Lower bounds from spin-reflection positivity for an acyclic C₉H₁₁ radical in the Pariser–Parr–Pople model

The molecule is C₉H₁₁, with the SMILES [CH2]C(=C)C(=C)C=CC=C. Its nine carbons, numbered in that order, have one π orbital each, and the eight bonds are 1–2–3, 4–5, 6–7–8–9, 2–4 and 4–6. The Hamiltonian is H = −t Σ hᵢⱼ + U Σ nᵢ↑nᵢ↓ + Σ Vᵢⱼ(nᵢ − 1)(nⱼ − 1), where hᵢⱼ = Σσ (c†ᵢσ cⱼσ + h.c.) hops along a bond. Here t = 2.4 eV and U = 8 eV. The geometry is idealized as flat, with bonds of 1.4 Å and 120° angles; 1–2–4–5, 2–4–6–7, 4–6–7–8 and 6–7–8–9 are trans. The last sum has each pair of atoms once. At r Å apart, Vᵢⱼ is the screened form U/(2√(1 + 0.6117r²)) rounded to 0.01 eV, which at the shortest distances gives 2.70 eV at 1.40 Å, 1.87 eV at 2.42 Å and 1.66 eV at 2.80 Å.

E(M) is the lowest energy of this finite lattice model with nine π electrons and Sᶻ = M, that is, with total spin at least M. We certify these energies and the spin gap.

Bounds are rounded outwards (lower ones down, upper ones up), unless marked ≈. Differences and percentages come from the printed numbers, and errors marked < are rounded up.

Atoms 1, 3, 4, 7 and 9 form one sublattice, against four in the other, and we start from half the difference, M = 1/2. Exchange particles and holes for the down spins, with a sign on one sublattice. A state becomes a 126×126 matrix W, indexed by the occupations a of five up electrons and b of five down holes. H acts as L(W) = TW + WT + D∘W, where T is the spinless hopping, ∘ multiplies entries, and D(a, b) = ½Σᵢⱼ Vᵢⱼ(aᵢ − bᵢ)(aⱼ − bⱼ) with Vᵢᵢ = 8 eV. Moving one electron from atom 1 to 2 costs D = 8 − 2.7 = 5.3 eV. The matrix V has no eigenvalue below 4.65 eV, so the cross term −a·Vb is minus a Gram matrix.

Replacing a Hermitian W by |W| can't raise that term and changes no other, so some lowest state has W₀ ⪰ 0 (Lieb). If W ≻ 0 and L(W) ⪰ eW, then E(1/2) tr(W₀W) = tr(W₀L(W)) ≥ e tr(W₀W). This matrix form of Barta's bound needs only 126×126 factorizations for 15,876 amplitudes. The Hückel levels are ±5.002, ±3.772, ±2.400, ±1.036 and 0 eV. W = 1 has L(W) = 2T, so the lowest five give e ≈ 2×(−12.210) = −24.420 eV. The best determinant found gives −13.65797 eV and a converged Lanczos vector −15.24749 eV. Errors below are measured from the latter, as shares of the correlation energy between the two, 1.58952 eV.

The matrix exp(−βT) is a projected spin-density-wave state, and multiplying its entries by exp(−gD), a Jastrow factor, keeps it positive (β and g are in 1/eV). With tr W² = 1 and δ = 10⁻⁷ added to the diagonal, the largest e and the Rayleigh quotient bracket E(1/2) (a dash is below −100):

β | g = 0 | g = 0.02 | g = 0.05 | g = 0.07 | g = 0.1
0.2 | [−17.2, −12.4] | [−17.6, −11.9] | [−18.2, −11.0] | [−18.6, −10.4] | [−19.2, −9.4]
0.4 | [–, −14.0] | [−42, −14.27] | [−16.3, −14.2] | [−16.4, −13.9] | [−17.1, −13.3]
0.5 | [–, −13.9] | [−65, −14.36] | [−19.7, −14.61] | [−15.97, −14.54] | [−16.6, −14.0]
1 | [–, −13.1] | [–, −13.9] | [−41, −14.66] | [−29, −14.91] | [−21.4, −14.90]
2 | [–, −12.7] | [–, −13.6] | [−69, −14.47] | [−53, −14.80] | [−41, −14.91]
5 | [–, −12.7] | [–, −13.5] | [–, −14.43] | [−86, −14.77] | [−83, −14.89]

The best lower bound here, at β = 0.5 and g = 0.07, errs by 45%, and the best upper bound, at β = 2 and g = 0.1, by 21%. The latter state's own lower bound is worse than that of W = 1. Lanczos vectors grown from W = 1 needn't be positive, so δ is tuned for their lower bounds.

steps | least eigenvalue of W | δ | E(1/2) ≥ | error | E(1/2) ≤ | error
4 | −0.03 | 0.1 | −17.89 | 166% | −13.200 | 129%
8 | −0.009 | 0.1 | −16.90 | 104% | −14.952 | 19%
12 | −0.003 | 0.03 | −18.21 | 186% | −15.198 | 3.1%
16 | −0.001 | 0.01 | −17.77 | 159% | −15.2451 | 0.15%
24 | −2×10⁻⁵ | 10⁻⁴ | −15.39 | 9.0% | −15.24749 | <0.0007%
32 | −3×10⁻⁷ | 3×10⁻⁵ | −15.262 | 0.91% | −15.24749 | <0.0007%

After 80 Lanczos steps, W's eigenvalues begin 0.875, 0.292, 0.201, 0.189 and 0.156. With δ = 10⁻⁹ it proves −15.24751 ≤ E(1/2) ≤ −15.24749 eV, in 0.1 s. Other sectors go the same way.

M | size of W | free electrons | E(M) ≥ | E(M) ≤ | E(M) − E(M − 1)
1/2 | 126 | −24.420 | −15.2476 | −15.2474 | –
3/2 | 84 | −22.348 | −13.9378 | −13.9377 | [1.3096, 1.3099]
5/2 | 36 | −17.548 | −10.9739 | −10.9738 | [2.9638, 2.9640]
7/2 | 9 | −10.004 | −6.2877 | −6.2876 | [4.6861, 4.6863]
9/2 | 1 | 0.000 | 0.0000 | 0.0000 | [6.2876, 6.2877]

So the ground state is a doublet, and the lowest state of higher spin is 1.3096 to 1.3099 eV above it, against 2.072 eV for free electrons.